Magnetization steps of spins 5/2 on a centred octahedron

All 7 sites have spin s = 5/2. H = Σ J Sᵢ·Sⱼ over 18 bonds:
J = 1 on the path 1–2–…–7, 1–3, 1–4, 1–5, 1–7, 2–5, 2–6, 2–7, 3–6, 3–7, 4–6, 4–7, 5–7
Bound the lowest energy E(S) of each total spin. With M the total Sᶻ, which M are provably the ground state's in H − hM?

Bounds on E(S) are rounded outwards (lower ones down, upper ones up). Gaps, steps and percentages come from the printed numbers.

The polarized state has E(35/2) = 18×6.25 = 112.5. A magnon Σ uᵢS⁻ᵢ lowers this by ε if εuᵢ = Σⱼ J sⱼ(uᵢ − uⱼ). Here Σⱼ J sⱼ is 12.5 on {1…6} and 15 on {7}, which leads to ε(ε − 25/2)³(ε − 35/2)³ = 0. The largest ε is 17.5 (3-fold). With each spin split into 2s spins 1/2, magnons are bosons whose hard cores and SᶻSᶻ repulsion (J > 0) only raise the energy, so E(35/2 − k) ≥ 112.5 − 17.5k, and ε is the saturation field. A mode with this ε has u = 1 on {1,6} and −2 on {7}, and 0 elsewhere.

For S = 23/2, split H − 12M into solvable pieces and their symmetry images, whose minima add up to a lower bound. S(A) sums the spins on the sites A. M′ is a piece's own M:
  (1/8) S(1,2,3)² − (3/2)M′ is least at spin 11/2: (1/8)×(143/4) − (3/2)×(11/2) = −121/32 [8 images]
  (1/8) S(1,2,3,7)² − (3/2)M′ is least at spin 5: (1/8)×30 − (3/2)×5 = −15/4 [8 images]
Bonds in several pieces get their full J: 4×1/4 = 1 on 1–2, 1–7 (and bonds equivalent by symmetry). The pieces' fields total 8×3/2 = 12 on every site. Subtract the squares' s(s+1) terms, 245/4. The sum is −8×121/32 − 8×15/4 − 245/4 = −243/2, so at M = S, E(S) ≥ −243/2 + 12S.

A moment bound minimizes ⟨H⟩ requiring only ⟨O†O⟩ ≥ 0 for spin polynomials O of a given degree (at degree 3, scalars and vectors on connected sites), and that S² acts as S(S+1) in the moments used. From degree 2 it also uses two facts about a sector's lowest state: ⟨[H, Sᵢ·Sⱼ×Sₖ]⟩ = 0, and ⟨[O, [H, O]]⟩ ≥ 0 for O = Σ c Sᵢ·Sⱼ. At S = 23/2 the sizes are 3 (<0.1 s), 20 (<0.1 s) and 98 (0.8 s) moments. Certified bounds on E(S), with the pieces retuned for each S:
S | multiplets | magnons ≥ | pieces ≥ | degree 1 ≥ | degree 2 ≥ | degree 3 ≥ | trial ≤
33/2 | 6 | 95.00 | 92.85 | 87.49 | 94.99 | 94.99 | 95.00
31/2 | 21 | 77.50 | 74.86 | 70.99 | 78.49 | 78.49 | 78.51
29/2 | 56 | 60.00 | 58.64 | 55.49 | 62.99 | 62.99 | 63.01
27/2 | 126 | 42.50 | 43.50 | 40.99 | 48.49 | 48.49 | 48.51
25/2 | 252 | 25.00 | 29.50 | 27.49 | 34.99 | 34.99 | 35.01
23/2 | 455 | 7.50 | 16.50 | 14.99 | 22.49 | 22.49 | 22.51
21/2 | 750 | −10.00 | 4.50 | 3.49 | 10.99 | 10.99 | 11.01
19/2 | 1140 | −27.50 | −6.50 | −7.01 | 0.49 | 0.49 | 0.51
17/2 | 1610 | −45.00 | −16.50 | −16.51 | −9.01 | −9.01 | −8.99
15/2 | 2121 | −62.50 | −25.50 | −25.01 | −17.51 | −17.51 | −17.49
13/2 | 2604 | −80.00 | −33.50 | −32.51 | −25.01 | −25.01 | −24.99
11/2 | 2975 | −97.50 | −40.50 | −39.01 | −31.51 | −31.51 | −31.49
9/2 | 3150 | −115.00 | −46.50 | −44.51 | −37.01 | −37.01 | −36.99
7/2 | 3060 | −132.50 | −51.50 | −49.01 | −41.51 | −41.51 | −41.49
5/2 | 2666 | −150.00 | −55.50 | −52.51 | −45.01 | −45.01 | −44.99
3/2 | 1974 | −167.50 | −58.50 | −55.01 | −47.51 | −47.51 | −47.49
1/2 | 1050 | −185.00 | −60.50 | −56.51 | −49.01 | −49.01 | −48.99

Relative to the spectrum's width, about 112.5 + 48.99 = 161.49, the worst gaps to the trial energies are 84% for magnons (at S = 1/2), 7.1% for pieces (at S = 1/2), 4.7% for degree 1 (at S = 1/2), mere rounding for degree 2 and mere rounding for degree 3.

M = S is lowest wherever its trial energy − hS is below the lower bound − hS′ of every other spin S′. That proves these steps below saturation:
  M = 1/2 between h = 0 and −47.51 + 48.99 = 1.48
  M = 3/2 between h = −47.49 + 49.01 = 1.52 and −45.01 + 47.49 = 2.48
  M = 5/2 between h = −44.99 + 47.51 = 2.52 and −41.51 + 44.99 = 3.48
  M = 7/2 between h = −41.49 + 45.01 = 3.52 and −37.01 + 41.49 = 4.48
  M = 9/2 between h = −36.99 + 41.51 = 4.52 and −31.51 + 36.99 = 5.48
  M = 11/2 between h = −31.49 + 37.01 = 5.52 and −25.01 + 31.49 = 6.48
  M = 13/2 between h = −24.99 + 31.51 = 6.52 and −17.51 + 24.99 = 7.48
  M = 15/2 between h = −17.49 + 25.01 = 7.52 and −9.01 + 17.49 = 8.48
  M = 17/2 between h = −8.99 + 17.51 = 8.52 and 0.49 + 8.99 = 9.48
  M = 19/2 between h = 0.51 + 9.01 = 9.52 and 10.99 − 0.51 = 10.48
  M = 21/2 between h = 11.01 − 0.49 = 10.52 and 22.49 − 11.01 = 11.48
  M = 23/2 between h = 22.51 − 10.99 = 11.52 and 34.99 − 22.51 = 12.48
  M = 25/2 between h = 35.01 − 22.49 = 12.52 and 48.49 − 35.01 = 13.48
  M = 27/2 between h = 48.51 − 34.99 = 13.52 and 62.99 − 48.51 = 14.48
  M = 29/2 between h = 63.01 − 48.49 = 14.52 and 78.49 − 63.01 = 15.48
  M = 31/2 between h = 78.51 − 62.99 = 15.52 and 95 − 78.51 = 16.49
  M = 33/2 between h = 95 − 78.49 = 16.51 and 112.5 − 95 = 17.5
The widest of these, at 1/35 of the full M, spans 8.5% of the saturation field.